The two lowest ¹D levels of Fe²²⁺, by Lehmann's method

Fe²²⁺ has four electrons around a clamped point nucleus of charge Z = 26. In the continuum, H = Σᵢ(pᵢ²/2 − 26/rᵢ) + Σᵢ<ⱼ 1/rᵢⱼ hartree. The sector ¹D has spin 0, L = 2 and even parity, with multiplets at E₁ ≤ E₂ ≤ …. Enclose E₁ and E₂.

Bounds and ranges are rounded outwards (lower ends down, upper ends up), with c and η rounded up. Gaps and the last table's ranges come from the printed numbers.

For a large nuclear charge Z, first-order perturbation theory gives:
order as Z → ∞ | configuration | energy | at Z = 26
1 | 1s²2p² | −(5/4)Z² + 1.7472Z | −799.57
2 | 96.8% 1s²2s3d and 3.2% 1s²2p3p | −(85/72)Z² + 1.3536Z | −762.86
3 | 96.8% 1s²2p3p and 3.2% 1s²2s3d | −(85/72)Z² + 1.4139Z | −761.29

Lehmann's method needs a proved count of the ¹D levels below some ρ. Bazley's inequality 1/r₁₂ ≥ P(P r₁₂ P)⁻¹P gives solvable Hamiltonians below H, where P projects on pairs from a set of hydrogenic and compact Slater-type orbitals. All omitted orbitals of each l are lowered to the first of them (marked ≥) and feel no repulsion, so the lowest state that uses one is infinitely degenerate, and caps every bound.
orbitals | states | cap (core + omitted orbitals) | E₁ ≥ | E₂ ≥ | E₃ ≥
no repulsion | – | – | −845 | −798.056 | −798.056
1s–2s, 2p–3p, 3d | 76 | ²S + ≥4d at −760.882 | −808.342 | −770.164 | −768.976
1s–2s, 2p–4p, 3d + 5 compact | 1756 | ²S + ≥4d at −756.472 | −802.922 | −765.711 | −764.008
1s–2s, 2p–4p, 3d + 9 compact | 6978 | ²S + ≥4d at −756.086 | −802.111 | −765.257 | −763.382
1s–2s, 2p–4p, 3d + 14 compact | 21714 | ²S + ≥4d at −755.836 | −801.695 | −764.911 | −763.046
1s–2s, 2p–5p, 3d + 14 compact | 27093 | ²S + ≥4d at −755.836 | −801.674 | −764.910 | −762.977
1s–2s, 2p–7p, 3d + 14 compact | 40902 | ²S + ≥4d at −755.836 | −801.657 | −764.909 | −762.930

From above, 500 Gaussians exp(−Σ aᵢⱼ rᵢ·rⱼ) times (uₓ + iu_y)(vₓ + iv_y), with u and v linear in the rᵢ, projected on ¹D, give E₁ ≤ −800.8818 and E₂ ≤ −763.756. E₁ and E₂ are at least 35 apart; E₂ and E₃ are at least 0.82 apart. So exactly two levels lie below ρ = −762.930.

If (H − x)(H − ρ)/(H + c) is negative on a j-dimensional trial space, with H + c > 0, at least j levels lie between x and ρ. For normalized Ritz vectors ψᵢ with values Uᵢ, the inverse is needed only on Rᵢ = (H − Uᵢ)ψᵢ, and only from above (Goerisch). Split H into kinetic and potential energy, T + V. In this sector H ≥ −801.657, so a dilation gives 0.82T + V ≥ −801.657/0.82. Hence H + c ≥ 0.18(T + 400) for c = 1050 ≥ 0.18 × 400 + 801.657/0.82. Heat kernels then give a matrix η ≥ ⟨Rᵢ,(T + 400)⁻¹Rⱼ⟩. As (ρ + c)/0.18 ≤ 1600, level i loses about 1600ηᵢᵢ/(ρ − Uᵢ) while that is well below the spacings. Otherwise a higher vector's loss can drag down the levels beneath it. The proved bounds solve the whole 2×2 problem, in ball arithmetic.
15 Gaussians (4.3 s): U = −798.604, −761.343. The last isn't below ρ, so this count gives no lower bound.
50 Gaussians (19 s):
  U₁ = −800.764, ‖R₁‖² = 31600, η₁₁ = 0.0984, proved E₁ ≥ −957
  U₂ = −763.471, ‖R₂‖² = 45900, η₂₂ = 0.200, proved E₂ ≥ −804.9
180 Gaussians (170 s):
  U₁ = −800.876, ‖R₁‖² = 10100, loss ≈ 1600 × 0.00567/37.9 = 0.24, proved E₁ ≥ −801.115
  U₂ = −763.748, ‖R₂‖² = 9750, loss ≈ 1600 × 0.00798/0.818 = 16, proved E₂ ≥ −778.5
500 Gaussians (1300 s):
  U₁ = −800.8818, ‖R₁‖² = 2660, loss ≈ 1600 × 3.79×10⁻⁴/38.0 = 0.016, proved E₁ ≥ −800.8978
  U₂ = −763.756, ‖R₂‖² = 2810, loss ≈ 1600 × 4.85×10⁻⁴/0.826 = 0.94, proved E₂ ≥ −764.688

Lower bounds with 500 Gaussians, and gaps relative to binding energies of about 66.6 and 29.4:
method | E₁ | E₂
comparison Hamiltonian | −801.657 (1.2%) | −764.909 (3.9%)
Lehmann without the weight 1/(H + c) | −4168 (5100%) | −871 (365%)
one vector, ρ = the next comparison level | −800.8985 (0.025%) | −764.688 (3.2%)
one vector, ρ = the bound just proved for the level above | −800.8984 (0.025%) | −764.688 (3.2%)
both vectors together | −800.8978 (0.024%) | −764.688 (3.2%)
For E₁, moving ρ from −764.909 to −762.930 by including the higher vector hardly changes the gap.

The ¹D continuum starts at the lowest ²S level of Fe²³⁺, which a separate calculation puts in [−734.317, −734.315]. The best enclosures follow, with each binding energy also written as 264.5/ν². The last two columns are the trial states', and uncertified.
i | Eᵢ | Eᵢ − E₁ | binding | ν | ⟨Σrᵢ⟩ | repulsion
1 | [−800.8978, −800.8818] | 0 | [66.564, 66.583] | [1.99310, 1.99340] | 0.537 | 42.80
2 | [−764.688, −763.756] | [36.19, 37.15] | [29.43, 30.38] | [2.950, 2.998] | 0.816 | 33.40